A sum of squares for the Hubbard model on a graph of five sites and five bonds

The operator cᵢσ removes an electron of spin σ, with nᵢσ = c†ᵢσcᵢσ and nᵢ = nᵢ↑ + nᵢ↓. Summing over both spins, over all sites and over the bonds 1–2, 2–3, 2–4, 3–4, 4–5, H = −Σ t(c†ᵢσcⱼσ + h.c.) + Σ U nᵢ↑nᵢ↓. There are N particles. Enclose the lowest eigenvalue E₀ for
  t = 1 on 2–3, 3–4 and −1 elsewhere; U = 4; N = 2

Bounds are rounded outwards (lower ones down, upper ones up). Unless stated otherwise, percentages come from the rounded numbers as printed.

The aim is to write the energy as a constant plus squares A†A, whose means cannot be negative. H is unchanged by complex conjugation, ↑ ↔ ↓ and the site permutation (1 5)(2 4). Average the ground state over the group that these generate, and write ≃ between operators that then have equal means. Then H ≃ 8c†₁↑c₂↑ − 8c†₂↑c₃↑ + 4c†₂↑c₄↑ + 8n₁↑n₁↓ + 8n₂↑n₂↓ + 4n₃↑n₃↓. Take
  A₁ = c₂↑ − c₃↑ + c₄↑
    A₁†A₁ = n₂↑ + n₃↑ + n₄↑ − (c†₂↑c₃↑ − c†₂↑c₄↑ + c†₃↑c₄↑ + h.c.) ≃ 2n₂↑ + n₃↑ − 4c†₂↑c₃↑ + 2c†₂↑c₄↑
  A₂ = 5n₂↓ + 8c†₂↓c₁↓ (a G condition, as squares of one-body operators are called)
    A₂†A₂ = 64n₁↓ + 25n₂↓ − 64n₁↓n₂↓ + (40c†₁↓c₂↓ + h.c.) ≃ 64n₁↑ + 25n₂↑ + 80c†₁↑c₂↑ − 64n₁↑n₂↑
  (Σn − 2) ≃ −2 + 4n₁↑ + 4n₂↑ + 2n₃↑, whose mean is 0
Let W = 80A₁†A₁ + 4A₂†A₂ − 65(Σn − 2), and compare it with the energy term by term:
operator | coefficient in W | in 40H
c†₁↑c₂↑ | 4·80 = 320 | 320
c†₂↑c₃↑ | 80·(−4) = −320 | −320
c†₂↑c₄↑ | 80·2 = 160 | 160
n₁↑n₁↓ | 0 | 320
n₂↑n₂↓ | 0 | 320
n₃↑n₃↓ | 0 | 160
n₂↑ | 80·2 + 4·25 − 65·4 = 0 | 0
n₃↑ | 80 − 65·2 = −50 | 0
n₁↑ | 4·64 − 65·4 = −4 | 0
n₁↑n₂↑ | 4·(−64) = −256 | 0
1 | −65·(−2) = 130 | 0
So 40H ≃ W − 130 + 4n₁↑ + 50n₃↑ + 320n₁↑n₁↓ + 256n₁↑n₂↑ + 320n₂↑n₂↓ + 160n₃↑n₃↓. As ⟨W⟩ ≥ 0 and products of n's have means in [0, 1] and the other terms in [−½, ½], E₀ ≥ −13/4 = −3.25.

For an upper bound, take the product (unnormalized; a ket lists its sites' occupations 0, ↑, ↓ or 2, and its own creation operators stand in the order of those sites, ↑ before ↓):
  3|↑0↓0⟩ + 3|↑00↓⟩ + 3|↓0↑0⟩ + 3|↓00↑⟩ − 4|0↑↓0⟩ − 4|0↑0↓⟩ − 4|0↓↑0⟩ − 4|0↓0↑⟩ − 3|00↑↓⟩ − 3|00↓↑⟩ on sites 1, 2, 3 and 4, with ⟨c†₁↑c₂↑⟩ = ⟨c†₁↓c₂↓⟩ = −12/59, ⟨c†₂↑c₃↑⟩ = ⟨c†₂↓c₃↓⟩ = 6/59, ⟨c†₂↑c₄↑⟩ = ⟨c†₂↓c₄↓⟩ = −6/59, ⟨c†₃↑c₄↑⟩ = ⟨c†₃↓c₄↓⟩ = 25/118, ⟨n₁↑n₁↓⟩ = ⟨n₂↑n₂↓⟩ = ⟨n₃↑n₃↓⟩ = ⟨n₄↑n₄↓⟩ = 0
  |0⟩ on site 5
The blocks are created one after another. Between two of them, hopping has mean 0, and densities are independent. This gives 4·(−12/59) − 4·(6/59) + 4·(−6/59) − 4·(25/118) = −146/59 from the hopping and 0 from the interaction. So ⟨H⟩ = −146/59 ≤ −2.4745.

Hence −3.25 ≤ E₀ ≤ −2.4745, a gap of 31% of the energy that the trial state gains by hopping (2.475). Numerically (uncertified) E₀ ≈ −2.9208, so the upper bound has 58% of the slack. Of the unrounded lower bound's slack in the ground state, in shares rounded to add up, the squares in turn hold 12%, 3%, and the leftover terms 85%, on average over the degenerate ground states.